Which solvable potential comes closest to a Coulomb potential with an exponential core?

In the continuum in three dimensions, H = −½∇² + V(r) in atomic units, with V(r) = −1/r + 2e^(−2r). With n radial nodes, bound the levels (n = 0, ℓ = 1), (n = 1, ℓ = 0), (n = 1, ℓ = 1) and (n = 2, ℓ = 0) by pointwise comparison with solvable potentials. Errors, in brackets, are relative to the binding energy.

Bounds are rounded outwards (lower ones down, upper ones up). Errors and the gap come from the printed numbers.

Let U be V plus the centrifugal term. If U − W ≥ c everywhere, min–max puts each level above c plus W's level, and U − W ≤ c puts it below. Each c is proved in interval arithmetic, for rounded parameters. Only some of the forms tried are listed. On each side the last is the best, leaving aside any that barely improves on a simpler one. Errors are measured from the middle of the node count's interval.

For n = 0, ℓ = 1, U = −1/r + 2e^(−2r) + 1/r², and a validated node count gives −0.11838 < E < −0.11837.
- The Coulomb form, W = ½[s(s − 1)/r² − b/r], has the level ½[−b²/(2n + 2s)²]. With s = 2 and b = 2: W = 1/r² − 1/r and U − W ≥ 0, tightest at r = ∞. Adding ½[−(2/4)²] ≈ −0.12500 gives E ≥ −0.1250 (5.6%).
- Kratzer, with s = 1.99 and b = 1.95: W = 0.98505/r² − 0.975/r and U − W ≥ −0.00466, tightest at r ≈ 4.1. Adding ½[−(1.95/3.98)²] ≈ −0.12003 gives E ≥ −0.1247 (5.3%).
- The Pöschl–Teller form, W = ½[α²s(s − 1)/sinh²(αr) − α²b(b + 1) sech²(αr)], has the level ½[−α²(b − s − 2n)²] if b > s + 2n. With α = 0.26, s = 1.59 and b = 2.47: W = 0.03170778/sinh²(0.26r) − 0.28969642 sech²(0.26r) and U − W ≥ −0.0981, tightest at r ≈ 2.2 and 6.1. Adding ½[−(0.26·0.88)²] ≈ −0.02617 gives E ≥ −0.1243 (5.0%).
- The oscillator form, W = ½[s(s − 1)/r² + b²r²], has the level ½[b(4n + 2s + 1)]. With s = 2 and b = 0.065: W = 1/r² + 0.0021125r² and U − W ≤ −0.2424, tightest at r ≈ 6.2. Adding ½[0.065·5] ≈ 0.1625 gives E ≤ −0.079 (33%).
- Pöschl–Teller, with α = 0.16, s = 2 and b = 4.71: W = 0.0256/sinh²(0.16r) − 0.34424448 sech²(0.16r) and U − W ≤ 0.0002, tightest at r ≈ 4.9 and ∞. Adding ½[−(0.16·2.71)²] ≈ −0.0940 gives E ≤ −0.093 (21%).
- Kratzer, with s = 2.27 and b = 2.33: W = 1.44145/r² − 1.165/r and U − W ≤ 0.01547, tightest at r ≈ 5.2. Adding ½[−(2.33/4.54)²] ≈ −0.13170 gives E ≤ −0.1162 (1.8%).
- From above, the search found no gain from moving s away from 2 in the oscillator form.
The gap is 6.8%. This is how far the two best curves lie from U:
r | 1.7 | 3.1 | 5 | 7.7 | 11
probability inside r | 2% | 15% | 49% | 85% | 98%
Pöschl–Teller, below | 0.0102 | 0.0048 | 0.0018 | 0.0031 | 0.0188
Kratzer, above | 0.0044 | 0.0041 | 0.00004 | 0.0015 | 0.0041

For n = 1, ℓ = 0, U = −1/r + 2e^(−2r), and a validated node count gives −0.1016 < E < −0.1015.
- Pöschl–Teller, with α = 0.36, s = 0.57 and b = 2.97: W = −0.01588248/sinh²(0.36r) − 0.76405032 sech²(0.36r) and U − W ≥ −0.1263, tightest at r ≈ 0.31 and 6.1. Adding ½[−(0.36·0.4)²] ≈ −0.0104 gives E ≥ −0.137 (35%).
- Coulomb, with s = 1 and b = 2: W = −1/r and U − W ≥ 0, tightest at r = ∞. Adding ½[−(2/4)²] ≈ −0.1250 gives E ≥ −0.125 (23%).
- Coulomb, with s = 1 and b = 1.26: W = −0.63/r and U − W ≤ 0, tightest at r ≈ 0.50 and ∞. Adding ½[−(1.26/4)²] ≈ −0.0496 gives E ≤ −0.049 (52%).
- Pöschl–Teller, with α = 0.092, s = 1 and b = 6.49: W = −0.2057179432 sech²(0.092r) and U − W ≤ 0.0002, tightest at r ≈ 8.4 and ∞. Adding ½[−(0.092·3.49)²] ≈ −0.0515 gives E ≤ −0.051 (50%).
- Kratzer, with s = 1.46 and b = 2.13: W = 0.3358/r² − 1.065/r and U − W ≤ 0.0033, tightest at r ≈ 1.1 and 10. Adding ½[−(2.13/4.92)²] ≈ −0.0937 gives E ≤ −0.090 (11%).

For n = 1, ℓ = 1, U = −1/r + 2e^(−2r) + 1/r², and a validated node count gives −0.05345 < E < −0.05344.
- Pöschl–Teller, with α = 0.15, s = 1.29 and b = 4.07: W = 0.004208625/sinh²(0.15r) − 0.232142625 sech²(0.15r) and U − W ≥ −0.05331, tightest at r ≈ 2.4 and 13. Adding ½[−(0.15·0.78)²] ≈ −0.00684 gives E ≥ −0.0602 (13%).
- Coulomb, with s = 2 and b = 2: W = 1/r² − 1/r and U − W ≥ 0, tightest at r = ∞. Adding ½[−(2/6)²] ≈ −0.05556 gives E ≥ −0.0556 (4.0%).
- Oscillator, with s = 2 and b = 0.0108: W = 1/r² + 0.00005832r² and U − W ≤ −0.07328, tightest at r ≈ 21. Adding ½[0.0108·9] ≈ 0.04860 gives E ≤ −0.0246 (54%).
- Pöschl–Teller, with α = 0.053, s = 2 and b = 8.64: W = 0.002809/sinh²(0.053r) − 0.1169802432 sech²(0.053r) and U − W ≤ 0.00003, tightest at r ≈ 15 and ∞. Adding ½[−(0.053·4.64)²] ≈ −0.03024 gives E ≤ −0.0302 (43%).
- Kratzer, with s = 2.21 and b = 2.13: W = 1.33705/r² − 1.065/r and U − W ≤ 0.00314, tightest at r ≈ 10. Adding ½[−(2.13/6.42)²] ≈ −0.055038 gives E ≤ −0.0518 (3.1%).

For n = 2, ℓ = 0, U = −1/r + 2e^(−2r), and a validated node count gives −0.04845 < E < −0.04844.
- Pöschl–Teller, with α = 0.24, s = 0.55 and b = 4.78: W = −0.007128/sinh²(0.24r) − 0.79569792 sech²(0.24r) and U − W ≥ −0.0748, tightest at r ≈ 0.32 and 11. Adding ½[−(0.24·0.23)²] ≈ −0.00152 gives E ≥ −0.0764 (58%).
- Coulomb, with s = 1 and b = 2: W = −1/r and U − W ≥ 0, tightest at r = ∞. Adding ½[−(2/6)²] ≈ −0.05556 gives E ≥ −0.0556 (15%).
- Pöschl–Teller, with α = 0.037, s = 1 and b = 10.5: W = −0.082653375 sech²(0.037r) and U − W ≤ 0.00001, tightest at r ≈ 21 and ∞. Adding ½[−(0.037·5.5)²] ≈ −0.020706 gives E ≤ −0.0206 (57%).
- Coulomb, with s = 1 and b = 1.26: W = −0.63/r and U − W ≤ 0, tightest at r = ∞. Adding ½[−(1.26/6)²] ≈ −0.02205 gives E ≤ −0.0220 (55%).
- Kratzer, with s = 1.44 and b = 2.09: W = 0.3168/r² − 1.045/r and U − W ≤ 0.0016, tightest at r ≈ 14. Adding ½[−(2.09/6.88)²] ≈ −0.04614 gives E ≤ −0.0445 (8.1%).

By these comparisons, the step from (n = 0, ℓ = 1) up to (n = 1, ℓ = 0) is between −0.009 and 0.035, which leaves their order open.